Moment hierarchy for the spin-1 Heisenberg model on a bond-depleted face-centred cubic lattice, J = (1, 1, 1)

Spins 1 sit on an infinite face-centred cubic lattice with 1/6 of its bonds removed. Its 3D cell has three sites (A1 to A3), and A2(0,−1,0) is A2 shifted by (0,−1,0) cells. Each cell's 15 bonds form three symmetry classes:
class 1, J₁ = 1: A1–A2, A1–A2(0,−1,0), A1–A3(−1,0,1), A1–A3(0,−1,1), A2–A3, A2–A3(−1,0,0) (making a connected net)
class 2, J₂ = 1: A1–A1(1,0,0), A2–A2(1,−1,0), A3–A3(0,1,0) (making chains)
class 3, J₃ = 1: A1–A1(0,1,0), A1–A1(1,−1,0), A2–A2(1,0,0), A2–A2(0,1,0), A3–A3(1,0,0), A3–A3(1,−1,0) (making sheets)
H = Σ J Sᵢ·Sⱼ counts each bond once, with ħ = 1. Bound the ground-state energy per site, e.

Bounds and proved ranges are rounded outwards (lower ends down, upper ends up), and a tiny safety margin can shift even round values. Gaps and percentages come from the printed numbers.

Let c₁, c₂, c₃ be the means of ⟨S·S⟩ over each class. Then e = 2c₁ + c₂ + 2c₃. Adding angular momenta shows 4c₁ + 2c₂ ≥ −7 on a six-arm star (A1, A2, A1(1,0,0), A1(−1,0,0), A2(0,−1,0), A3(−1,0,1), A3(0,−1,1)), c₂ + 2c₃ ≥ −3 on a triangle (A1, A1(1,0,0), A1(0,1,0)) and 2c₁ + c₃ ≥ −3 on a triangle (A1, A2, A1(0,1,0)). Multiplying by 1/6, 2/3 and 2/3 and summing gives e ≥ −5.1667.

Any state bounds e from above. These repeat a unit along the given cell vectors, perhaps with commuting or disjoint gates on top, so that interval arithmetic can evaluate them on the infinite lattice.
optimized unit | repeated by | e ≤
nine unentangled spins | (1,1,0) (1,−2,0) (0,0,1) | −2.5 + 10⁻⁶
nine spins with 45 commuting gates exp(−iθSᶻSᶻ), one a bond, in local axes | (1,1,0) (1,−2,0) (0,0,1) | −2.7584
one 9-site cluster | (1,1,0) (1,−2,0) (0,0,1) | −2.6124
one 9-site cluster joined by three 3-site gates | (1,1,0) (1,−2,0) (0,0,1) | −2.6817

The matrix ⟨P†Q⟩ over any list of operators is positive semidefinite in every state. A ground state averaged over symmetries keeps its energy, so entries can be equated under translations and 6 point operations, and many vanish or coincide by spin symmetries and time reversal. Optimizing over the remaining entries, or moments, is a semidefinite program, whose dual certificate is verified in interval arithmetic. The list is centred on A1, with 1 included, and reach is the sum of an operator's sites' distances from the centre, in bonds. For example, with A1, A2, A1(1,0,0) as sites 0 to 2, the matrix's real part, summed over components, includes
P \ Q | S₀ | S₁ | S₂ | iS₀×S₁ | iS₀×S₂
S₀ | 2 | c₁ | c₂ | −c₁ | −c₂
S₁ | c₁ | 2 | ⟨S₁·S₂⟩ | c₁ | 0
S₂ | c₂ | ⟨S₁·S₂⟩ | 2 | 0 | c₂
iS₀×S₁ | −c₁ | c₁ | 0 | 4 − c₁ − ⟨(S₀·S₁)²⟩ | 2⟨S₁·S₂⟩ − Re⟨(S₀·S₁)(S₀·S₂)⟩
iS₀×S₂ | −c₂ | 0 | c₂ | 2⟨S₁·S₂⟩ − Re⟨(S₀·S₁)(S₀·S₂)⟩ | 4 − c₂ − ⟨(S₀·S₂)²⟩

rung | operators added (how many) | moments | e ≥ | relative gap to −2.7584 | uncertified c₁, c₂, c₃ | seconds
1 | Sᵢ to reach 1 (11) | 15 | −5.0001 | 81% | −1.00, −1.00, −1.00 | <0.1
2 | Sᵢ to reach 3 (127) | 218 | −5.0001 | 81% | −1.00, −1.00, −1.00 | 0.2
3 | Sᵢ·Sⱼ on bonds to reach 2 (22) | 311 | −5.0001 | 81% | −1.00, −1.00, −1.00 | 0.2
4 | Sᵢ×Sⱼ on bonds to reach 3 (88) | 1364 | −3.1398 | 14% | −0.64, −0.66, −0.60 | 2
5 | rank-2 SᵢSⱼ on bonds to reach 2 (22) | 1364 | −3.1398 | 14% | −0.64, −0.66, −0.60 | 2
6 | Sᵢ·Sⱼ on bonds to reach 4 (146); Sᵢ×Sⱼ on bonds to reach 4 (146); rank-2 SᵢSⱼ on bonds to reach 4 (146) | 3212 | −3.1381 | 14% | −0.64, −0.66, −0.60 | 25
Rank 2 is the symmetric traceless part of the tensor product.

Starting from rung 5's −3.1398, each group of operators is either dropped or extended by one shell, and the extensions' gains were used to choose rung 6:
operators | e ≥ if dropped | next reach (how many) | moments | e ≥ if extended
Sᵢ | −4.8370 | not run | – | –
Sᵢ·Sⱼ on bonds | −4.0764 | 3 (88) | 1826 | −3.1398
Sᵢ×Sⱼ on bonds | −5.0001 | 4 (146) | 2288 | −3.1382
rank-2 SᵢSⱼ on bonds | −3.1398 | 3 (88) | 1826 | −3.1398
Dropping Sᵢ×Sⱼ on bonds costs most, 1.8603 or 488% of that rung's gap. Of the extensions that were run, that of Sᵢ×Sⱼ on bonds gains most, 0.0016 or 0.42% of that rung's gap.

Rung 6 raises the −5.1667 worked out above to −3.1381, with a separate certificate that isn't printed. So −3.1381 ≤ e ≤ −2.7584, which is 0.2584 to 0.6381 below the unentangled state's −2.5. Minimizing and maximizing a mean under rung 5 and e ≤ −2.7584 bounds it too.
symmetry-averaged mean | rung 6, uncertified | best trial state | proved range
c₁ | −0.639 | −0.553 | −0.807 to −0.366
c₂ | −0.656 | −0.553 | −1.187 to −0.136
c₃ | −0.602 | −0.549 | −0.839 to −0.154
S·S on A1–A2(−1,0,0) (2 steps) | 1.276 | not run | ≥ 0.189
S·S on A1–A3(0,0,1) (2 steps) | 1.276 | not run | ≥ 0.189
S·S on A1–A2(−2,0,0) (3 steps) | −0.534 | not run | −0.878 to 0.184
S·S on A1–A3(−2,0,0) (3 steps) | −0.521 | not run | not run

At other values of J₃, rung 5 and a state with commuting gates, its repeating unit and angles chosen afresh for each row, give these bounds, beside the rung's uncertified means:
J₃ | e ≥ | e ≤ | relative gap | c₁ | c₂ | c₃ | S·S on A1–A2(−1,0,0)
0.25 | −2.5511 | −2.2524 | 13% | −0.69 | −1.16 | −0.04 | 0.60
0.5 | −2.6139 | −2.2319 | 17% | −0.68 | −0.93 | −0.32 | 0.97
0.75 | −2.8508 | −2.4887 | 15% | −0.66 | −0.71 | −0.55 | 1.24
1.25 | −3.4503 | −3.0373 | 14% | −0.62 | −0.62 | −0.64 | 1.28
1.5 | −3.7763 | −3.3230 | 14% | −0.60 | −0.58 | −0.67 | 1.26
2 | −4.4743 | −3.8661 | 16% | −0.54 | −0.44 | −0.74 | 1.17